A one-dimensional complex A₄B with contact forces

The real line holds four bosons A of mass 1 and charge −1 and one particle B of mass 3 and charge 6. H = Σpᵢ²/2mᵢ + Σgᵢⱼδ(xᵢ − xⱼ) over ten pairs (ħ = 1), with the charges' products g(AA) = 1 and g(AB) = −6. Is A₄B stable, and where is the bottom E of its spectrum?

Decimal bounds, including those on the margin of stability, are rounded outwards (lower ones down, upper ones up). Percentages come from the printed bounds.

A pair of reduced mass μ has the cusp exp(−κ|x|), with κ = −μg: κ(AA) = −1 × 1/2 = −1/2 and κ(AB) = 6 × 3/4 = 9/2. So AB is bound at −½ × 9/2 × 6 = −27/2.

Hall–Post: the internal kinetic energy is the sum of the pairs' relative ones with weights (mᵢ + mⱼ)/7, and each weight divides that pair's energy. Dropping the AA repulsion leaves E ≥ −4 × (27/2)/(4/7) = −189/2 = −94.5000.

Barta: E is at least the least Hψ/ψ of any positive ψ. The product ψ of the ten cusps cancels every δ, and decays in each gap at the rate a = Σκ of the pairs spanning it. With vᵢ = −∂ᵢ ln ψ/mᵢ, the three orderings up to reflection have
ordering | a | v | Hψ/ψ = −Σ½mv² | probability
AAAAB | 3, 7, 12, 18 | −3, −4, −5, −6, 6 | −9/2 − 8 − 25/2 − 18 − 54 = −97 | 7/85
AAABA | 3, 7, 12, 3 | −3, −4, −5, 3, 3 | −9/2 − 8 − 25/2 − 27/2 − 9/2 = −43 | 42/85
AABAA | 3, 7, 7, 3 | −3, −4, 0, 4, 3 | −9/2 − 8 − 8 − 9/2 = −25 | 36/85
The least value, in AAAAB, proves E ≥ −97. The probabilities go as 1/Πa, halved for AABAA with no separate mirror image, and averaging gives E ≤ −677/17 ≤ −39.8235.

The v need not be a gradient. Squaring ∂ᵢ + mᵢvᵢ proves E ≥ −max Σ½mv² whenever the separation speeds of two neighbours, before and after their exchange, add up to at least −2g: −2 for AA and 12 for AB. The optimum rounds to this, with v reversed and negated in mirror images.
ordering | v | Σ½mv²
AAAAB | −1.49, −2.49, −3.49, −4.49, 3.99 | 44.26035
AAABA | −2.83, −3.83, −4.83, 2, 5.52 | 44.23855
AABAA | −4.17, −5.17, 0, 5.17, 4.17 | 44.1178
In AAABA, for instance, AA has 2 × (−1) = −2, AB has 6.83 + 5.17 = 12 with AABAA and BA has 3.52 + 8.48 = 12 with AAAAB. Hence E ≥ −44.26035.

For an upper bound, let the rate in a gap depend freely on the two groups that it separates: a = 3.9 for A–A₃B, 15.4 for B–A₄, 7.9 for A₂–A₂B and 11.9 for AB–A₃.
ordering | probability | v | Σ½mv² | contacts Σga
AAAAB | 0.1262 | −3.9, −4, −4, −3.5, 77/15 | 69.26 | 3.9 + 7.9 + 11.9 − 92.4 = −68.7
AAABA | 0.4984 | −3.9, −4, −4, 8/3, 3.9 | 41.88 | 3.9 + 7.9 − 71.4 − 23.4 = −83
AABAA | 0.3754 | −3.9, −4, 0, 4, 3.9 | 31.21 | 3.9 − 47.4 − 47.4 + 3.9 = −87
The unrounded entries give E ≤ −41.3680, and sums of 3, 8 and 24 such functions, with identical particles told apart and then symmetrized, give −42.0802, −42.2584 and −42.3368 (15 s).

Against E ≤ −42.3368, relative gaps are 123% for Hall–Post, 129% for Barta and 4.4% for the unrounded v, whose bound is −44.2076 (10 ms). Dropping the AA repulsion lowers that to −56.200. Uncertified, the optimum's multipliers (and the trial state) give probability 0.482 (0.497) to AAABA, 0.296 (0.344) to AABAA and 0.222 (0.159) to AAAAB, while ⟨δ⟩ is 1.65 (1.88) for AA and 4.10 (4.00) for AB.

The same bound on the fragments gives thresholds of at least −35.5401 for A + A₃B, at least −25.3380 for A₂ + A₂B, −27/2 for AB + A₃ and 0 for B + A₄. So A₄B is stable, by at least 6.7967, or about 16% of |E|.